Temple and Lehmann bounds for a string-breaking potential for charmonium in the p wave

In the continuum in three dimensions, H = −0.625∇² + V(r), in GeV and GeV⁻¹, for two quarks of mass 1.6, with V(r) = −0.5/r + 4(1 − e^(−0.05r)). Bound the lowest level E with ℓ = 1, using N-term polynomials in r times r² e^(−0.8r) or in r² times r² e^(−0.125r²) as reduced radial functions. Errors are relative to the binding energy below V(∞) = 4.

Bounds are rounded outwards (lower ones down, upper ones up), and Temple's parameter ρ is rounded down. Errors and the gap come from the printed numbers.

Temple's bound, E ≥ ⟨H⟩ − σ²/(ρ − ⟨H⟩) with σ² = ⟨H²⟩ − ⟨H⟩², follows from (H − E)(H − ρ) ≥ 0. It needs a ρ above ⟨H⟩ and no higher than the rest of this sector's spectrum. Interval arithmetic shows V + 1.25/r² ≥ 1.5766 + 0.021494375/sinh²(0.17r) − 1.48139413125 sech²(0.17r). That Pöschl–Teller potential, a constant plus 0.625[α²s(s − 1)/sinh²(αr) − α²b(b + 1) sech²(αr)] with α = 0.17, s = 1.7 and b = 8.57, adds 0.625[−α²(b − s − 2n)²] to that constant for n nodes. It therefore has its second level at 1.5766 + 0.625[−(0.17·4.87)²] ≈ 1.1482, so take ρ = 1.14. For reference, node counting gives 0.74842108 < E < 0.74842109. The tables give the N-term Ritz upper bound, that state's variance and Temple bound, and Lehmann's lower bound. Brackets give errors from the middle of the node count's interval.

For u = r² e^(−0.8r), Hu/u = 1.5/r + 3.6 − 4e^(−0.05r). ⟨1/r⟩ = 2/5 = 0.4 and ⟨e^(−0.05r)⟩ = 33554432/39135393 ≈ 0.8573935, so ⟨H⟩ ≈ 0.770426. The square is 2.25/r² + 10.8/r + 12.96 − 12e^(−0.05r)/r − 28.8e^(−0.05r) + 16e^(−0.1r), so ⟨H²⟩ ≈ 0.48000 + 4.32000 + 12.96000 − 4.24410 − 24.69293 + 11.81613 ≈ 0.63910 and σ² ≈ 0.04554. Temple subtracts 0.04554/0.3696 ≈ 0.1232.
With u normalized and ru added, the matrices of 1, H and H² are S ≈ [[1, 3.125], [3.125, 11.7188]], H ≈ [[0.770426, 2.35735], [2.35735, 9.70855]] and G ≈ [[0.6391, 1.74471], [1.74471, 8.45332]]. From the unrounded entries, Ritz's equation is λ² − 2.04981λ + 0.984378 ≈ 0. Lehmann's bound, the best Temple bound in the span, is the root below ρ of det(G − ρH − λ(H − ρS)), here λ² − 4.19527λ + 2.55299 ≈ 0.
N | Ritz | its σ² | its Temple bound | Lehmann
1 | 0.771 (0.69%) | 0.0455 | 0.64 (3.3%) | 0.64 (3.3%)
2 | 0.768 (0.60%) | 0.0306 | 0.685 (2.0%) | 0.7385 (0.31%)
3 | 0.75032 (0.058%) | 0.00196 | 0.7452 (0.099%) | 0.7467 (0.053%)
4 | 0.74891 (0.015%) | 0.00265 | 0.7421 (0.19%) | 0.7468 (0.050%)
6 | 0.748457 (0.0011%) | 0.0000670 | 0.74828 (0.0043%) | 0.748337 (0.0026%)
8 | 0.7484252 (0.00013%) | 0.0000342 | 0.748337 (0.0026%) | 0.748393 (0.00086%)
At N = 8 (0.1 s), the Ritz state's innermost 1% of probability carries 76% of σ², and its outermost 1% carries 7%. The node count's ρ = 1.164 would take Lehmann's bound to 0.748410 (0.00034%).

For u = r² e^(−0.125r²), Hu/u = −0.5/r + 4.78125 − 0.0390625r² − 4e^(−0.05r). ⟨1/r⟩ = 2/(3√π) ≈ 0.3761264, ⟨r²⟩ = 10 and ⟨e^(−0.05r)⟩ ≈ 0.8613322, so ⟨H⟩ ≈ 0.757233. The square is 0.25/r² − 4.78125/r + 22.8603515625 + 0.0390625r − 0.37353515625r² + 0.00152587890625r⁴ + 4e^(−0.05r)/r − 38.25e^(−0.05r) + 0.3125r²e^(−0.05r) + 16e^(−0.1r), so ⟨H²⟩ ≈ 0.0416667 − 1.7983543 + 22.8603516 + 0.1175395 − 3.7353516 + 0.2136230 + 1.3187535 − 32.9459566 + 2.6119327 + 11.8979094 ≈ 0.582114 and σ² ≈ 0.008712. Temple subtracts 0.008712/0.3828 ≈ 0.02276.
Adding r²u gives S ≈ [[1, 10], [10, 140]], H ≈ [[0.757233, 7.40651], [7.40651, 121.737]] and G ≈ [[0.582114, 5.50527], [5.50527, 114.049]]. From the unrounded entries, Ritz's equation is λ² − 1.99050λ + 0.933180 ≈ 0. Lehmann's is λ² − 2.30596λ + 1.15423 ≈ 0.
N | Ritz | its σ² | its Temple bound | Lehmann
1 | 0.7573 (0.27%) | 0.00871 | 0.734 (0.44%) | 0.734 (0.44%)
2 | 0.7558 (0.23%) | 0.00834 | 0.734 (0.44%) | 0.734 (0.44%)
3 | 0.74925 (0.025%) | 0.002405 | 0.7430 (0.17%) | 0.7438 (0.14%)
4 | 0.74919 (0.024%) | 0.00225 | 0.7434 (0.15%) | 0.7439 (0.14%)
6 | 0.74865 (0.0070%) | 0.00114 | 0.7457 (0.084%) | 0.7460 (0.074%)
8 | 0.74853 (0.0033%) | 0.000729 | 0.7466 (0.056%) | 0.7468 (0.050%)
At N = 8 (2.6 s), the Ritz state's innermost 1% of probability carries 72% of σ², and its outermost 1% carries 3%.

With ρ = 1.14, the tables give at best 0.748393 ≤ E ≤ 0.7484252, a gap of 0.00099%.